Two-electron density-matrix bounds for H₃GeGeH₃ with Ge1–H1 at 3.1 Å, (8e, 8o)

The model geometry is D3d, with these bond lengths in Å: Ge1–Ge2 2.42; Ge1–H1, Ge1–H2, Ge1–H3, Ge2–H4, Ge2–H5, Ge2–H6 1.54. Angle: H1–Ge1–Ge2 111°. Dihedrals: H1–Ge1–Ge2–H4 −60°, H2–Ge1–Ge2–H4 180°. From there Ge1–H1 is set to 3.1 Å, the pieces moving rigidly. H is the Coulomb Hamiltonian of 8 electrons in the 8 natural orbitals of a ¹A′ CASSCF/def2-SVP solution, with 31 inner orbitals (22 a′, 9 a″) kept full. This finite model is defined by its integrals in double precision, and its lower bounds say nothing about the continuum.

Orbitals (Cs labels; main atomic weights):
1 (a′): σ(Ge1–H2, Ge1–H3); H2/H3 1s 46%, Ge1 4s 24%
2 (a′): σ(Ge2–H5); H5 1s 50%, Ge2 4p 36%
3 (a″): σ(Ge1–H2, Ge1–H3); H2/H3 1s 57%, Ge1 4p 42%
4 (a′): σ(Ge1–H1); H1 1s 53%, Ge1 4p 38%
5 (a′): σ*(Ge1–H1); H1 1s 46%, Ge1 4p 41%
6 (a′): σ*(Ge1–H2, Ge1–H3); H2/H3 1s 42%, Ge1 4p 24%, Ge1 4s 22%
7 (a′): σ*(Ge2–H5); H5 1s 38%, Ge2 4p 29%
8 (a″): σ*(Ge1–H2, Ge1–H3); Ge1 4p 54%, H2/H3 1s 41%

The determinant Φ with occupations |22220000⟩ lies at −4153.5135 hartree. E is H's lowest singlet eigenvalue, in millihartree (mEh) from there, and −E will be called the correlation energy. How closely does each positivity condition bound E, and what does it forbid?

Energy bounds are rounded outwards (lower ones down, upper ones up). The gaps and percentages that follow come from the printed numbers, and are rounded down where marked ≥.

⟨H⟩ is linear in the one- and two-electron density matrices (the moments), so its minimum under conditions that every state obeys is a lower bound, here certified in interval arithmetic. The minimizing moments are called the optimum. With annihilators a, occupations n = a†a and their total N, ⟨B†B⟩ ≥ 0 for any linear combination B of monomials aa (D), a†a† (Q) or a†a (G). For aaa (T1) or a†aa (T2), the three-electron terms cancel in ⟨B†B + BB†⟩ ≥ 0. The moments are spin-invariant, and obey the sum rules ⟨X(N − 8)⟩ = ⟨XS_z⟩ = 0 for X = 1 or a†a. So the 8 electrons form 10 singlet and 18 triplet pairs, as do the 8 holes. The 616 distinct moments fill blocks of these sizes.
operators | A′ | A″
D, Q, spin 0 | 24 | 12
D, Q, spin 1 | 16 | 12
G, spin 0 | 40 | 24
G, spin 1 | 40 | 24
T1, spin 1/2 | 94 | 74
T1, spin 3/2 | 26 | 30
T2, spin 1/2 | 288 | 224
T2, spin 3/2 | 120 | 104

H couples Φ by V = 151 mEh to a function with occupations |22202000⟩ that lies Δ = 202 above it, so those two alone reach about Δ/2 − √(V² + Δ²/4) = −81. Full CI (924 ¹A′ functions) gives a state Ψ with the leading weights |22220000⟩ 0.753, |22202000⟩ 0.212, |20220020⟩ 0.0059, |12120101⟩ 0.0058, |22020200⟩ 0.0028, |22020002⟩ 0.0026 and occupations 1.981, 1.978, 1.972, 1.559, 0.443, 0.026, 0.021, 0.020. Ψ proves E ≤ −124.7384 and is numerically exact, so a lower bound's gap to that is its own slack. Among cheaper upper bounds, CISD (87 functions) gives −113.3, CISDT (299 functions) gives −114.1 and CISDTQ (625 functions) gives −124.50.

In the ladder, Pauli caps each spin orbital at one electron. An eigenvalue is the least value of a condition's mean square over B with coefficients of norm 1, and the last column has those below −10⁻⁵ of the next two conditions, at each optimum.
conditions | E ≥ | gap | gap over −E | seconds | eigenvalues
D | −2760 | 2635.2616 | 2113% | 0.3 | Q −3.0, G −12
D+Pauli | −1789 | 1664.2616 | 1334% | 0.3 | Q −1.0, G −5.9
DQ | −169.9 | 45.1616 | 36% | 0.4 | G −0.47, T1 −0.13
DG | −130.90 | 6.1616 | 4.9% | 0.6 | Q −0.057, T1 −0.057
DQG | −128.45 | 3.7116 | 3.0% | 0.8 | T1 −0.0079, T2 −0.011
DQG+T1 | −125.355 | 0.6166 | 0.49% | 1.3 | T2 −0.0021
DQG+T2 | −124.7759 | 0.0375 | 0.030% | 9.4 | T1 −0.00001
DQG+T1+T2 | −124.7731 | 0.0347 | 0.028% | 12 | –

D alone lets orbital 1 [σ(Ge1–H2, Ge1–H3)] hold 3.98 electrons, and Pauli closes 37% of the D gap.

The D+Pauli optimum violates Q, for example on orbital 3 [σ(Ge1–H2, Ge1–H3)]. For B = a†₃↑a†₃↓, B†B = (1−n₃↑)(1−n₃↓) = 1 − n₃↑ − n₃↓ + n₃↑n₃↓ has the mean 0.008 in Ψ, but −0.952 in that optimum. In all, Q closes 97% of the D+Pauli gap. Imposing this inequality alone gives E ≥ −1729, or 3.7% of the gain from Q.

The DQ optimum violates G, for example on orbitals 1 [σ(Ge1–H2, Ge1–H3)], 4 [σ(Ge1–H1)], 5 [σ*(Ge1–H1)] and 6 [σ*(Ge1–H2, Ge1–H3)]. Take B₁ = a†₅↓a₄↓, B₂ = a†₄↑a₅↑ and B₃ = a†₁↑a₆↑.
rounded mean of | Ψ | DQ
B₁†B₁ = n₄↓(1−n₅↓) = n₄↓ − n₄↓n₅↓ | 0.778 | 0.762
B₂†B₂ = (1−n₄↑)n₅↑ = n₅↑ − n₄↑n₅↑ | 0.220 | 0.235
B₃†B₃ = (1−n₁↑)n₆↑ = n₆↑ − n₁↑n₆↑ | 0.005 | 0.020
B₁†B₂ = a†₄↓a₅↓a†₄↑a₅↑ = a†₄↑a†₄↓a₅↓a₅↑ | −0.412 | −0.394
B₁†B₃ = a†₄↓a₅↓a†₁↑a₆↑ = −a†₁↑a†₄↓a₆↑a₅↓ | 0.006 | 0.105
B₂†B₃ = a†₅↑a₄↑a†₁↑a₆↑ = −a†₁↑a†₅↑a₆↑a₄↑ | −0.004 | 0.032
For B = B₁ + 2B₂ − 2B₃, the last column gives ⟨B†B⟩ = 0.762 + 4×0.235 + 4×0.020 − 4×0.394 − 4×0.105 − 8×0.032 = −0.470, against 0.038 in Ψ. In all, G closes 92% of the DQ gap. Imposing this 3×3 block alone gives E ≥ −168.1, or 4.3% of the gain from G. All of G on these 4 orbitals gives E ≥ −164.8, or 12% of that gain.

The DG optimum violates Q, for example on orbitals 1 [σ(Ge1–H2, Ge1–H3)], 4 [σ(Ge1–H1)] and 5 [σ*(Ge1–H1)]. Take B₁ = a†₁↑a†₁↓ and B₂ = a†₄↑a†₅↓.
rounded mean of | Ψ | DG
B₁†B₁ = (1−n₁↑)(1−n₁↓) = 1 − n₁↑ − n₁↓ + n₁↑n₁↓ | 0.004 | 0.007
B₂†B₂ = (1−n₄↑)(1−n₅↓) = 1 − n₄↑ − n₅↓ + n₄↑n₅↓ | 0.001 | 0.001
B₁†B₂ = a₁↓a₁↑a†₄↑a†₅↓ = a†₄↑a†₅↓a₁↓a₁↑ | 0.000 | −0.019
In the last column the cross term's size exceeds the Cauchy–Schwarz limit √(0.007×0.001) = 0.003. For B = B₁ + B₂, ⟨B†B⟩ = 0.007 + 0.001 − 2×0.019 = −0.030, against 0.005 in Ψ. In all, Q closes 40% of the DG gap. Imposing this 2×2 block alone gives E ≥ −130.83, or 2.9% of the gain from Q. All of Q on these 3 orbitals gives E ≥ −130.17, or 30% of that gain.

The DQG optimum violates T1, for example on orbitals 4 [σ(Ge1–H1)], 5 [σ*(Ge1–H1)] and 8 [σ*(Ge1–H2, Ge1–H3)]. For B = a₈↑a₅↑a₄↑ (braces are anticommutators), {B†, B} = n₄↑n₅↑n₈↑ + (1−n₄↑)(1−n₅↑)(1−n₈↑) = 1 − n₄↑ − n₅↑ − n₈↑ + n₄↑n₅↑ + n₄↑n₈↑ + n₅↑n₈↑ has the mean 0.0006 in Ψ, but −0.0013 in that optimum. In all, T1 closes 83% of the DQG gap. Imposing this inequality alone gives E ≥ −128.41, or 1.3% of the gain from T1. All of T1 on these 3 orbitals gives E ≥ −128.41, or 1.3% of that gain.

The DQG optimum violates T2, for example on orbitals 2 [σ(Ge2–H5)], 3 [σ(Ge1–H2, Ge1–H3)], 4 [σ(Ge1–H1)] and 5 [σ*(Ge1–H1)]. Take B₁ = a†₃↑a₅↑a₂↑ and B₂ = a†₃↑a₅↑a₄↑.
rounded mean of | Ψ | DQG
{B₁†, B₁} = n₂↑(1−n₃↑)n₅↑ + (1−n₂↑)n₃↑(1−n₅↑) = n₃↑ − n₂↑n₃↑ + n₂↑n₅↑ − n₃↑n₅↑ | 0.0117 | 0.0090
{B₂†, B₂} = (1−n₃↑)n₄↑n₅↑ + n₃↑(1−n₄↑)(1−n₅↑) | 0.0016 | −0.0001
{B₁†, B₂} = [(1−n₃↑)n₅↑ − n₃↑(1−n₅↑)]a†₂↑a₄↑ = −(n₃↑ − n₅↑)a†₂↑a₄↑ | 0.0006 | 0.0038
The last column's −0.0001 for B₂ is already impossible, and the cross term makes it worse. For B = B₁ − 2B₂, ⟨B†B + BB†⟩ = 0.0090 − 4×0.0001 − 4×0.0038 = −0.0066, against 0.0157 in Ψ. In all, T2 closes 99% of the DQG gap. Imposing this 2×2 block alone gains next to nothing. All of T2 on these 4 orbitals gives E ≥ −128.43, or 0.5% of the gain from T2.

T2 closes 94% of the DQG+T1 gap. Its eigenvalue −0.0021 at that optimum belongs to B = 0.45 n₇↓a₂↑ + 0.45 n₇↑a₂↑ − 0.40 n₂↓a₂↑ + 0.16 a†₆↓a₇↓a₂↑ + 0.16 a†₆↑a₇↑a₂↑ + …

The optima's moments, here and above, are uncertified. In this selection, n with no arrow counts both spins, and S is an orbital's spin.
rounded mean of | Ψ | DQG+T1+T2 | DQG+T1 | DQG | DQ
n₁ | 1.981 | 1.981 | 1.981 | 1.977 | 1.960
n₂ | 1.978 | 1.978 | 1.978 | 1.977 | 1.959
n₃ | 1.972 | 1.972 | 1.972 | 1.971 | 1.959
n₄ | 1.559 | 1.559 | 1.559 | 1.560 | 1.528
n₅ | 0.443 | 0.443 | 0.444 | 0.443 | 0.473
n₆ | 0.026 | 0.026 | 0.026 | 0.027 | 0.040
n₇ | 0.021 | 0.021 | 0.021 | 0.022 | 0.041
n₈ | 0.020 | 0.020 | 0.020 | 0.023 | 0.040
a†₅↑a†₅↓a₄↓a₄↑ | −0.412 | −0.412 | −0.412 | −0.413 | −0.394
a†₇↑a†₇↓a₂↓a₂↑ | −0.088 | −0.087 | −0.087 | −0.089 | −0.117
a†₆↑a†₆↓a₃↓a₃↑ | −0.060 | −0.060 | −0.060 | −0.065 | −0.090
S₁·S₃ | −0.007 | −0.007 | −0.006 | −0.004 | −0.013
S₆·S₈ | −0.006 | −0.006 | −0.006 | −0.004 | −0.011

So −124.7731 ≤ E ≤ −124.7384. CISD provably holds at least 113.3/128.45 ≥ 88.2% of the correlation energy by DQG, and 113.3/124.7731 ≥ 90.8% by DQG+T1+T2.